An image state above a polarizable sheet in a pressing field

A sheet with screening length r₀ = 50 gives v = 0.25/z − 0.25∫₀^∞ e^(−t) dt/(z + 25t). In atomic units H = −½ d²/dz² + V on the continuum z > 0, with a hard wall at 0 and V = −v + 0.0001z. Enclose E, the second level.

Bounds are rounded outwards (lower ones down, upper ones up), and coefficients so as to raise the parabola. Gaps and percentages come from the printed numbers.

Near 0, v ≈ 0.25/z − 0.01 ln(14.04/z), and far out v ≈ 6.25/z² − 312.5/z³. Since V ≥ −0.25/z, the Coulomb level with one node, n = 2, gives E ≥ −0.25²/(2·2²) = −1/128. V is concave in z², so it lies below the parabola −0.001003 + 0.000001915z² that touches at z = 43. Its frequency is ω = √0.00000383, so E ≤ −0.001003 + 3.5ω ≤ 0.005847.

Some values, each from the unrounded v:
z | z·v | V | parabola
0.8 | 0.226 | −0.283 | −0.00100
3 | 0.194 | −0.0643 | −9.86e-4
7 | 0.161 | −0.0223 | −9.09e-4
10 | 0.145 | −0.0135 | −8.12e-4
20 | 0.112 | −0.00359 | −2.37e-4
30 | 0.0922 | −7.40e-5 | 7.21e-4
40 | 0.0790 | 0.00202 | 0.00206
70 | 0.0560 | 0.00620 | 0.00838
100 | 0.0437 | 0.00956 | 0.0181

Temple's E ≥ ⟨H⟩ − variance/(ρ − ⟨H⟩) needs a floor ρ under all but two levels. Counting nodes in a staircase below V gives ρ = 0.00566.

Lehmann's and Ritz's bounds from z (1 + (α − 0.25)z)exp(−αz), with a geometric sequence of α chosen afresh in each row. The moments (uncertified) are Ritz's, and the variance is that of the mixture with the highest Temple bound. Gaps are relative to the last ⟨v⟩.
functions | first α | ratio | ⟨z⟩ | ⟨v⟩ | variance | lower | upper | gap/⟨v⟩ | seconds, given the α
2 | 0.089 | 3 | 31.4 | 0.00615 | 1.4e-6 | 0.00127 | 0.00163 | 0.048 | 0.02
3 | 0.12 | 1.5 | 26.9 | 0.00756 | 2.2e-7 | 0.001372 | 0.001421 | 0.0065 | 0.02
4 | 0.1 | 1.5 | 27.3 | 0.00753 | 3.0e-7 | 0.001406 | 0.001444 | 0.0050 | 0.1
6 | 0.08 | 1.5 | 26.8 | 0.00755 | 1.4e-8 | 0.0014162 | 0.0014192 | 4.0e-4 | 0.03
9 | 0.05 | 1.5 | 26.8 | 0.00754 | 2.9e-9 | 0.00141850 | 0.00141880 | 4.0e-5 | 0.04
13 | 0.1 | 1.3 | 26.8 | 0.00754 | 9.7e-11 | 0.001418740 | 0.001418757 | 2.3e-6 | 0.06
18 | 0.1 | 1.3 | 26.8 | 0.00754 | 4.3e-11 | 0.0014187521 | 0.0014187562 | 5.4e-7 | 0.08

So 0.0014187521 ≤ E ≤ 0.0014187562. Half of the variance comes from z < 21 with two functions, and from z < 57 with 18. Relative to ⟨v⟩, the earlier lower bound falls short of the best upper one by 122% (Coulomb).

Varying r₀:
r₀ | parabola | lower | upper
17.5 | 0.006721 | 0.0036260 | 0.0036264
35 | 0.006196 | 0.0022329 | 0.0022331
50 | 0.005847 | 0.0014187 | 0.0014188
70 | 0.005467 | 0.0006209 | 0.0006213
140 | 0.004605 | −0.0009887 | −0.0009885